An electron in a hard sphere with a trigonal field

In atomic units and without spin, H = ½p² + 20(x³ − 3xy²) in the continuum ball r < 1, with ψ = 0 at its wall. Enclose E, the lowest level with L_z ≡ 1 mod 3 and even parity in z. Levels are counted within that sector.

Bounds are rounded outwards (lower ones and floors down, upper ones up). Gaps come from the printed numbers.

Split off U = 20(x³ − 3xy²), which is at least −20 in the ball. The rest separates, and local energies bound its first levels:
level | orbital (m) | at least | with U = −20
1 | 2p (1) | 10.09 | −9.91
2 | 3d (−2) | 16.60 | −3.40
3 | 4f (1) | 24.41 | 4.41
4 | 3p (1) | 29.83 | 9.83
5 | 5g (−2) | 33.47 | 13.47
6 | 5g (4) | 33.47 | 13.47
7 | 4d (−2) | 41.35 | 21.35

Try f = r(1 − r)Y(1, 1), where Y(ℓ, m) are normalized spherical harmonics with Condon–Shortley signs.
  (x³ − 3xy²)Y(1, 1) = r³[−(6√5/35)Y(2, −2) − (4√105/105)Y(4, 4) + (2√15/105)Y(4, −2)], and ⟨r³⟩ = 7/24.
With ⟨½p²⟩ = 21/2, E ≤ 10.5, and the variance is 44.67. Temple's bound E ≥ ⟨H⟩ − variance/(ρ − ⟨H⟩) needs a floor ρ under level 2 but above ⟨H⟩, and −3.40 is too low.

To raise it, replace U by sU − 20(1 − s), so that every level rises with s. A floor ρ for one level then stays valid at larger s. There, each negative root of (H − ρ)v = μ(H − ρ)²v in a basis gives a floor ρ + 1/μ for one of the levels below (Lehmann). With 225 polynomials, and each s chosen beforehand from their Ritz values:
s | floor used | new floors, from level 1 | seconds, given the matrices
0.35 | 21.35 for level 7 | −3.03, 3.61, 11.34, 16.66, 20.43, 20.62 | 0.02
0.5 | 20.43 for level 5 | −0.15, 6.61, 14.27, 19.50 | 0.02
0.75 | 19.50 for level 4 | 4.55, 11.61, 19.10 | 0.02
1 | 19.10 for level 3 | 9.14, 16.61 | 0.02
With ρ = 16.61 as the floor for level 2, the single function f gives E ≥ 10.500 − 44.67/6.11 ≥ 3.1. Four orthogonal functions, each normalized, do better:
function | row of H | row of H² | coefficient
r(1 − r)Y(1, 1) | 10.500, 2.711, −2.519, −2.731 | 154.92, 231.74, −86.60, −149.12 | 20
r(1 − r)(r − 5/8)Y(1, 1) | 2.711, 32.700, −1.951, −2.720 | 231.74, 1617.23, −136.85, −258.52 | −3
r²(1 − r)Y(2, −2) | −2.519, −1.951, 18.000, 0 | −86.60, −136.85, 479.17, 16.70 | 1
r⁴(1 − r)Y(4, 4) | −2.731, −2.720, 0, 39.000 | −149.12, −258.52, 16.70, 2429.57 | 1
That mixture has ⟨H⟩ ≈ 4044.006/411 ≈ 9.839, ⟨H²⟩ ≈ 44599.83/411 ≈ 108.52 and variance 11.7, so 8.1 ≤ E ≤ 9.9.

Lehmann's lower bound is Temple's for the best mixture. Here it and Ritz's upper bound use polynomials in r, x, y and z that vanish at the wall, and Δ ≈ 7.46 is the distance to level 2.
degree | functions | Lehmann from 16.61 | Ritz | gap/Δ | seconds, given the matrices
2 | 1 | 3.1 | 10.6 | 1.0 | 0.005
3 | 3 | 7.9 | 9.6 | 0.23 | 0.005
4 | 6 | 8.4 | 9.5 | 0.15 | 0.003
5 | 11 | 8.77 | 9.23 | 0.062 | 0.005
6 | 18 | 9.125 | 9.158 | 0.0044 | 0.006
8 | 39 | 9.136 | 9.151 | 0.0020 | 0.006
10 | 72 | 9.14892 | 9.14913 | 2.8e-5 | 0.005
12 | 120 | 9.149102 | 9.149114 | 1.6e-6 | 0.01
15 | 225 | 9.149113101 | 9.149113152 | 6.8e-9 | 0.04
The first floor, −3.40, is below E itself.

The best function has ⟨x³ − 3xy²⟩ ≈ −0.0934 (f has 0), and its largest weights are 0.9003 on Y(1, 1), 0.0874 on Y(2, −2), 0.0097 on Y(4, 4), 0.0012 on Y(3, 1) and 8.1e-4 on Y(5, −5) (uncertified).

Scaling the applied field:
factor | steps in s | level 2's floor before | after | lower | upper
0.1 | 1 | 14.60 | 16.60 | 10.0857 | 10.0858
0.3 | 1 | 10.60 | 16.61 | 10.0090 | 10.0091
0.7 | 3 | 2.60 | 16.61 | 9.6284 | 9.6285
1 | 4 | −3.40 | 16.61 | 9.1491 | 9.1492
1.3 | 6 | −9.40 | 16.58 | 8.5093 | 8.5094